The Hartree–Fock weight in HAlF⁺, from energy moments

HAlF⁺ is linear, in the order H–Al–F along z. It has Al–H = 1.55 Å and Al–F = 1.62 Å. Ĥ is the Coulomb Hamiltonian of 10 electrons (12 more are frozen) in 9 orbitals: 5σ² 6σ² 2π⁴ 7σ² of Hartree–Fock (RHF) in cc-pVDZ, and the 4 virtual combinations closest to the STO-3G space. Its rounded integrals define a finite-basis problem, not the continuum one. Energies are in mEh, with totals counted from E(RHF) = −341.693 Eh. The Fock levels are 5σ −1810 (91% on F), 6σ −931 (82% on F), 2π −880 (96% on F), 7σ −789 (50% on H), 3π −85 (95% on Al), 8σ −79 (62% on Al) and 9σ 374 (68% on Al). Percentages are uncertified weights of orbitals on atoms and, below, of vectors in excitations i → a of the RHF determinant (only the largest are listed).

ψ is the lowest of 1436 ¹A₁ states (in C₂v), with energy E₀. Bound w = |⟨Φ|ψ⟩|², for the RHF determinant Φ, from its Lanczos coefficients a_k (diagonal) and b_k, which encode its energy moments, and a sharp floor under the second level. Bounds are rounded outwards. Widths are taken from the printed bounds; other table entries, intermediate steps and diagnostics use unrounded values.

As exceptions, (V/D)², the share of the variance and the share of the slack come from the printed numbers.

The second ¹A₁ level (87% 2π → 3π), rounded down, is β = 376. A verified Cholesky factorization of Ĥ − β plus a rank-one term proves that only ψ lies below it (this step needs the whole matrix, and is not timed below). So w is Φ's whole weight below 376. These are the heaviest excitations in ψ, each with the norm V and mean energy D of its part of ĤΦ, and the first-order weight (V/D)² (all uncertified):
excitation | coupling V | energy D | (V/D)² | weight in ψ
7σ² → 8σ² | 82 | 939 | 0.0076 | 0.0094
7σ² → 8σ 9σ | 70 | 1458 | 0.0023 | 0.0043
6σ 2π → 3π 8σ | 86 | 1603 | 0.0029 | 0.0043
2π → 3π | 0 | – | 0 | 0.0025
2π² → 3π² | 69 | 1680 | 0.0017 | 0.0023

Their V² make up 39% of the variance, b₁² = 246.29². With a₁ = 0, Cantelli's inequality gives w ≥ 376²/(376² + 246.29²) ≈ 0.699. Next, a₂ = 1804.97, so the Ritz values are 902.485 ∓ √(902.485² + 246.29²) = −33.00 and 1837.97. As E₀ is below the first, averaging (Ĥ − 1837.97)² in Φ gives w ≤ (246.29² + 1837.97²)/1870.97² ≈ 0.983 (Gauss). For the other side, the pivots of the Lanczos matrix minus β start from d₁ = −376, with d₂ = 1804.97 − 376 + 246.29²/376 = 1590.3. Closing the chain with a* = β + b₂²/d₂ = 376 + 1003.95²/1590.3 = 1009.8 makes β an eigenvalue, with the levels −65.1, 376 and 2503.8 (Gauss–Radau) and the lowest eigenvector (1, −0.2642, 0.2467). No spectrum with these moments has less weight below β (Chebyshev–Markov–Stieltjes), so w ≥ 1/(1 + 0.2642² + 0.2467²) ≈ 0.884.

Repeating this for 10 steps (18 ms to find a_k and b_k), the lowest levels also enclose E₀ (Lehmann, Ritz). The last column uses the uncertified w = 0.96216:
k | a_k | b_k | d_k | a* | E₀ ≥ | E₀ ≤ | w ≥ | w ≤ | width/(1 − w)
1 | 0 | 246 | −376 | 215 | −161.4 | 0 | 0.699 | 1 | 8.0
2 | 1805 | 1004 | 1590 | 1010 | −65.1 | −33.0 | 0.884 | 0.983 | 2.6
3 | 3214 | 1691 | 2204 | 1673 | −49.5 | −39.5 | 0.933 | 0.973 | 1.1
4 | 4865 | 2614 | 3192 | 2517 | −45.2 | −41.2 | 0.950 | 0.969 | 0.50
5 | 5992 | 3333 | 3474 | 3574 | −43.9 | −42.0 | 0.9563 | 0.9663 | 0.26
6 | 7428 | 3947 | 3854 | 4419 | −43.40 | −42.41 | 0.9588 | 0.9648 | 0.16
7 | 8962 | 4801 | 4542 | 5451 | −43.19 | −42.62 | 0.9600 | 0.9638 | 0.10
8 | 10821 | 5211 | 5370 | 5432 | −43.07 | −42.75 | 0.9607 | 0.9631 | 0.063
9 | 12469 | 6191 | 7037 | 5823 | −42.99 | −42.80 | 0.9613 | 0.9628 | 0.040
10 | 11281 | 4595 | 5458 | 4245 | −42.939 | −42.844 | 0.96170 | 0.96252 | 0.022

At k = 3, 73% of the slack is in the lower bound, whose spectrum puts 0.052 at 376. The true second level has no weight, and the heaviest excited levels have 0.0086 at 505 (37% 6σ → 8σ), 0.0028 at 864 (46% 2π 7σ → 3π 8σ) and 0.0030 at 928 (48% 7σ → 9σ), uncertified. Lowering β to 167 or 41 would leave w ≥ 0.848 or 0.516. Knowing E₀ = −42.89 would give Eckart's w ≥ 376/418.89 ≈ 0.897, and Gordon's w ≤ 1/(1 + (42.89/246.29)²) ≈ 0.971, and then [0.949, 0.966] at k = 2, [0.9585, 0.9637] at k = 3 and [0.9607, 0.9629] at k = 4.

Varying Al–F, with new orbitals each time:
Al–F | b₁ | a₂ | b₂ | β | w ≥ (Cantelli) | w at k = 2 | w later | heaviest excitation
1.40 Å | 251 | 2051 | 1130 | 442 | 0.756 | [0.908, 0.986] | [0.9653, 0.9697] at k = 6 | 1.0% 7σ² → 8σ²
1.62 Å | 246 | 1805 | 1004 | 376 | 0.699 | [0.884, 0.983] | [0.9600, 0.9638] at k = 7 | 0.94% 7σ² → 8σ²
1.90 Å | 236 | 1478 | 845 | 278 | 0.580 | [0.829, 0.977] | [0.9466, 0.9513] at k = 8 | 1.0% 7σ² → 8σ²
2.20 Å | 231 | 1198 | 733 | 187 | 0.396 | [0.718, 0.967] | [0.9149, 0.9189] at k = 11 | 3.0% 7σ² → 8σ²
2.60 Å | 236 | 947 | 698 | 106 | 0.168 | [0.476, 0.948] | [0.8124, 0.8172] at k = 13 | 11% 7σ² → 8σ²

So w falls at each step from 1.40 Å to 2.60 Å.